One electron on the bare nuclei of CH₃FS₂ (SMILES FC(S)S)

The 7 nuclei of CH₃FS₂ are fixed by this idealized Z-matrix, in bohr and degrees:
F1
C2 F1 2.55
S3 C2 3.4 F1 109
S4 C2 3.4 F1 109 S3 120
H5 C2 2.05 F1 108 S3 −120
H6 S3 2.55 C2 95 F1 50
H7 S4 2.55 C2 95 F1 −50
One nonrelativistic electron in ℝ³ has H = −½Δ − Σ Zᵢ/rᵢ in atomic units. We enclose the deepest levels of this ion, CH₃FS₂⁴⁹⁺.

Bounds are rounded outwards (lower ones down, upper ones up). Percentages come from the printed numbers.

Near a nucleus Z, the other 6 attract by Φ + U₁ + U₂ + …, where the multipole Uₗ has the angular mean square (Mₗrˡ)²/(2l+1), so M₁ is the field. Its 1s level should be near e = −Z²/2 − Φ. Distances are shown rounded, but all sums use them unrounded.
F1: Φ = 6/2.55 + 2×16/4.87 + 1/3.73 + 2×1/4.92 ≈ 9.599, so e ≈ −50.099. The fields, 0.92 from C2, 0.67 from S3, 0.67 from S4, 0.072 from H5 and 2 more, combine to M₁ = 2.09; M₂ = 0.481 and M₃ = 0.140.
S3 and S4: Φ = 9/4.87 + 6/3.4 + 16/5.57 + 1/4.54 + 1/2.55 + 1/5.82 ≈ 7.271, so e ≈ −135.271. The fields at S3, 0.52 from C2, 0.52 from S4, 0.38 from F1, 0.15 from H6 and 2 more, combine to M₁ = 1.38; M₂ = 0.237 and M₃ = 0.060.

Cutting space into disjoint balls and their exterior, with Neumann conditions, lowers every level. For a nucleus alone in a ball of radius d, the slopes of hydrogen's regular s and p solutions at Zd give floors, in units of Z²: S (d = 0.9) has its first two levels above −0.501×256 and −0.127×256; F (d = 1.1) has its first two levels above −0.501×81 and −0.142×81; C (d = 0.7) has no level under −0.522×36; H (d = 0.5) has no level under −3.056. In S3's ball the others attract by at most Σ Z/(distance − 0.9) ≈ 9/3.97 + 6/2.5 + 16/4.67 + 1/3.64 + 1/1.65 + 1/4.92, which rounds up to 9.2. The exterior's potential is harmonic, so it is lowest on some ball's surface. For each ball, here are that attraction, the floors under its first two levels, and the floor under the potential on its surface.
ball | others | first | second | surface
F1 | 13.6 | −54.2 | −25.2 | −21.8
C2 | 18.0 | −36.8 | – | −26.6
S3, S4 | 9.2 | −137.5 | −41.8 | −27.0
H5 (the worst H) | 15.0 | −18.1 | – | −17.0
So at most 3 levels lie under ρ = −41.8, set by S3's second level, and the ground energy is at least −137.5, against −1250 for the united atom. The balls tried give no ρ a full hartree above the 1s levels of C, so those aren't enclosed.

With that count, Temple's lower bound lies about σ²/(−41.8 − e) under the energy of a trial function with variance σ². A plain 1s has σ² ≈ M₁²/Z² + 9M₂²/2Z⁴ + 45M₃²/Z⁶. The factor 1 + Σ Uₗ(1/(lZ²) + r/((l+1)Z)), over l ≤ L, cancels those multipoles and gains about 9M₁²/4Z⁴ + 15M₂²/2Z⁶ + 525M₃²/8Z⁸.
F1: σ² ≈ 2.09²/81 + 0.481²/1458 + 0.140²/11810 ≈ 0.054, and with every remainder bounded it is at most 0.054, costing 0.054/8.30 = 0.0065. Polarizing gains 0.0015 + 3.3×10⁻⁶ + 3.0×10⁻⁸, and leaves σ² ≤ 0.00025, 2.0×10⁻⁵, 1.7×10⁻⁵ for L = 1, 2, 3.
S3 and S4: σ² ≈ 1.38²/256 + 0.237²/14564 + 0.060²/372827 ≈ 0.0074, and with every remainder bounded it is at most 0.0075, costing 0.0075/93.5 = 8.0×10⁻⁵. Polarizing gains 6.5×10⁻⁵ + 2.5×10⁻⁸ + 5.5×10⁻¹¹, and leaves σ² ≤ 4.4×10⁻⁶, 4.2×10⁻⁸, 3.1×10⁻⁸ for L = 1, 2, 3.

Lehmann's method treats the 3 functions together: if (H−λ)(H−ρ) is negative on the span of m of them, m levels lie between λ and ρ. Terms between sites are bounded by Cauchy–Schwarz. This and Ritz's upper bounds take 0.3 s of interval arithmetic. The table has each level's enclosure without polarization, its widths before rounding as L grows, and the best enclosure.
level | near | L=0 | widths at L=1, 2, 3 | best | width/Φ
1 | S3/S4 | [−135.270960, −135.270879] | 5×10⁻⁸, 4×10⁻¹⁰, 3×10⁻¹⁰ | [−135.270944894, −135.270944893] | 1×10⁻⁸%
2 | S3/S4 | [−135.270960, −135.270879] | 5×10⁻⁸, 4×10⁻¹⁰, 3×10⁻¹⁰ | [−135.270944894, −135.270944893] | 1×10⁻⁸%
3 | F1 | [−50.1059, −50.0993] | 3×10⁻⁵, 2×10⁻⁶, 2×10⁻⁶ | [−50.100834, −50.100831] | 3×10⁻⁵%

S3 and S4, 5.57 apart, have an element of H − e of at most 2×10⁻¹⁶ between their functions. Levels 1 and 2 aren't resolved, and differ by at most 1.0×10⁻⁹. To more digits F1's e is in [−50.0993308, −50.0993307], so level 3 lies between 0.00150 and 0.00151 below it. The balls' −137.5 was 1.6% too low.